Is there a bond in the 13nδ state of LiH³⁺?

An electron in ℝ³ has H = −½Δ − 3/r_A − 1/r_B in atomic units, with A and B fixed R apart. In ξ = (r_A+r_B)/R and η = (r_B−r_A)/R, the level that becomes 13n in the united atom, 13nδ, has axial angular momentum m = 2, 2 nodes in ξ and 8 nodes in η. With its energy E(R), does W = E + 3/R have a well, or dip under its limit at infinite R?

Bounds are rounded outwards (lower ones down, upper ones up), with distances after "good to" rounded up. The percentage and the limit on t come from the printed numbers, and are rounded down.

The levels 5dδ, 6fδ, … differ only in η nodes and never cross. At large R the first 8 go to A's n = 5 to 12, so 13nδ ends at −9/338 on A, with n = 13 and parabolic numbers n₁ = 2, n₂ = 8. There W ≈ −0.02663 + 2/R − 39/R² − 1352/(3R³) (uncertified), which repels at long range through the charges 1 and 2 of the fragments.

With E = −2p²/R², 2r_Ar_B(H−E) is the sum of X = −∂(ξ²−1)∂ + 4/(ξ²−1) + p²(ξ²−1) − 4Rξ on ξ > 1 and Y = −∂(1−η²)∂ + 4/(1−η²) + p²(1−η²) − 2Rη on |η| < 1. X's third eigenvalue α and Y's ninth β grow with p and cancel at the level, so 13nδ lies above a trial energy exactly when α + β > 0 there. On Laguerre and Legendre series, X and Y are diagonal plus a sum of squares. Dropping the squares beyond a cut gives exact floors under α and β, and zeroing the coefficients beyond it gives ceilings. At R = 117, cuts at N Laguerre and L Legendre terms give:
N | L | W ≥ | W ≤ | above −9/338?
4 | 14 | −0.0510 | −0.0119 | undecided
4 | 16 | −0.0392 | −0.0127 | undecided
5 | 18 | −0.0266 | −0.0143 | yes
5 | 20 | −0.0177 | −0.0154 | yes
6 | 23 | −0.0171 | −0.0163 | yes
6 | 26 | −0.0166 | −0.0164 | yes

By the virial theorem the product RE falls as R grows, with slope −⟨−½Δ⟩. So a floor under E at R keeps W ≥ −9/338 inwards as far as (RE + 3)/(−9/338). From R = 300:
E(300) ≥ −0.0305, so RW ≥ 300×(−0.0305) + 3 = −6.15, good to 231.
E(231) ≥ −0.0322, so RW ≥ 231×(−0.0322) + 3 = −4.4382, good to 167.
E(167) ≥ −0.0365, so RW ≥ 167×(−0.0365) + 3 = −3.0955, good to 117.
E(117) ≥ −0.0422, so RW ≥ 117×(−0.0422) + 3 = −1.9374, good to 73.
E(73) ≥ −0.0504, so RW ≥ 73×(−0.0504) + 3 = −0.6792, good to 26.
E(26) ≥ −0.0506, so RW ≥ 26×(−0.0506) + 3 = 1.6844, which isn't negative.
These 6 steps (90 ms) prove W ≥ −9/338 for all R ≤ 300. They exclude neither a well above −9/338 nor one beyond 300. The 2/R alone would allow steps of 2/(9/338) ≈ 75.1; the first is 69, and the shortest but the last 44.

At R = 117, E ≤ −0.04212 lies at least 0.0154 under −9/338, which is at least 60% of the repulsion 3/117. Multiplying both charges by t and dividing R by t multiplies E by t² and the repulsion by t³, so 13nδ would dip under its limit for t < 0.6.